Grand potential of free fermions on the maple-leaf lattice with two types of bond at T = 1

The infinite maple-leaf lattice has sites A to F in each cell (r₁,r₂). With a bare letter meaning cell 0, the bonds of type 1 are the translates of A–B, A–C, A–D, A–E(0,−1), B–C, B–D(−1,0), B–F(0,−1), C–E(−1,0), C–F, D–E, D–F and E–F; those of type 2 are the translates of A–F(0,−1), B–E(−1,0) and C–D. Spinless fermions hop with the one-particle matrix h, whose elements are −3 on type 1 and −1 on type 2, at zero chemical potential. With Boltzmann's constant 1, bound W = −T ln 2 − Ω, where Ω is the grand potential per site.

Bounds are rounded outwards (lower ones down, upper ones up), and the gaps between them come from the printed numbers.

Over h's eigenvalues ε, Ω = ⟨ε⟩/2 − T⟨ln 2cosh(ε/2T)⟩. So W is the mean of g(x) = ln cosh((1/2)√x) over the spectrum of x = h². As a sum of T ln(1 + x/ν²) over Matsubara frequencies ν, g has derivatives of alternating sign. The largest absolute row sum of h is 13, so x ≤ 169.

Summing the squares in a row of hᵏ gives the diagonal of h²ᵏ.
h²: 4×3² + 1² = 37; h⁴: 37² + 2×18² + 4×12² + 4×9² + 4×3² = 2953.

For k = 0, 1, …, the moments mₖ = ⟨xᵏ⟩ begin 1, 37, 2953, 307099, 37029673, 4872451897, 676738144603, 97370763918157. The means of (169 − x)xᵏ begin 132, 3300, 191958, 14870058, 1385562840, 146706225990.

A Gauss, Radau or Lobatto rule replaces the spectrum by a few weighted nodes with the same moments up to order K, fixing none, one or both ends of x's range as nodes. The others are the roots of a polynomial that is orthogonal under the weight which vanishes at those ends. The rule integrates a Hermite interpolant of g, whose remainder has one sign, so rules with a node at 0 give lower bounds and the others upper bounds.
K = 1: Lobatto gives (132/169) g(0) + (37/169) g(169), so W ≥ 1.271.
   Gauss gives g(37), so W ≤ 2.351.
K = 2: Radau gives 0.5364 g(0) + 0.4636 g(2953/37), so W ≥ 1.749.
   Radau gives (11/12) g(25) + (1/12) g(169) ≈ 1.6624 + 0.4839, so W ≤ 2.147.
K = 3: Lobatto gives 0.4454 g(0) + 0.51187 g(58.169) + 0.04275 g(169) ≈ 0 + 1.597 + 0.248, so W ≥ 1.845.
   Gauss, from the roots of 88x² − 10991x + 146803, gives 0.76936 g(15.209) + 0.23064 g(109.69) ≈ 0.9823 + 1.0479, so W ≤ 2.031.
K = 4: Radau, from the roots of 146803x² − 25735253x + 835490476, gives 0.3792 g(0) + 0.5055 g(43.02) + 0.1153 g(132.3) ≈ 0 + 1.308 + 0.583, so W ≥ 1.891.
   Radau, from the roots of 44594x² − 4103044x + 37726289, gives 0.66121 g(10.362) + 0.3103 g(81.65) + 0.02848 g(169) ≈ 0.6318 + 1.1869 + 0.1654, so W ≤ 1.985.

Gaps are relative to the last row's midpoint, W ≈ 1.93, and some odd K are skipped.
K | W ≥ | W ≤ | gap/W
5 | 1.908 | 1.957 | 2.5%
6 | 1.918 | 1.945 | 1.4%
7 | 1.922 | 1.937 | 0.78%
8 | 1.9255 | 1.9332 | 0.40%
10 | 1.9285 | 1.9309 | 0.12%
12 | 1.92950 | 1.93025 | 0.039%
14 | 1.92972 | 1.92998 | 0.013%
16 | 1.929803 | 1.929889 | 0.0045%
18 | 1.929832 | 1.929862 | 0.0016%
20 | 1.929841 | 1.929853 | 0.00062%
These rules and 20 exact moments took 0.4 s. The high-temperature series begins with about 4.6250 − 15.380 + 106.63 − 975.79 ≈ −879.9, with growing terms. Over a range of T, K = 8 gives:
T | W ≥ | W ≤
4 | 0.983710 | 0.983711
2 | 1.50425 | 1.50445
1 | 1.9255 | 1.9332
1/2 | 2.172 | 2.215
1/4 | 2.299 | 2.382

Now reverse the hopping's sign on the E–F bonds.
At A, h²: 4×3² + 1² = 37; h⁴: 37² + 18² + 4×12² + 4×9² + 4×3² = 2629.
At B, h²: 4×3² + 1² = 37; h⁴: 37² + 18² + 3×12² + 4×9² + 6² + 4×3² = 2521.
At C, h²: 4×3² + 1² = 37; h⁴: 37² + 2×18² + 3×12² + 4×9² + 6² + 4×3² = 2845.
At D, h²: 4×3² + 1² = 37; h⁴: 37² + 2×18² + 2×12² + 4×9² + 2×6² + 4×3² = 2737.
At E and F, h²: 4×3² + 1² = 37; h⁴: 37² + 18² + 2×12² + 4×9² + 2×6² + 4×3² = 2413.
The moments become 1, 37, 2593, 222535, 20917369, 2078940817, …, first differing at m₂. With the same K for both models, it takes K = 5 to prove that this lowers Ω, by W ≥ 1.991 against the old bound, W ≤ 1.957.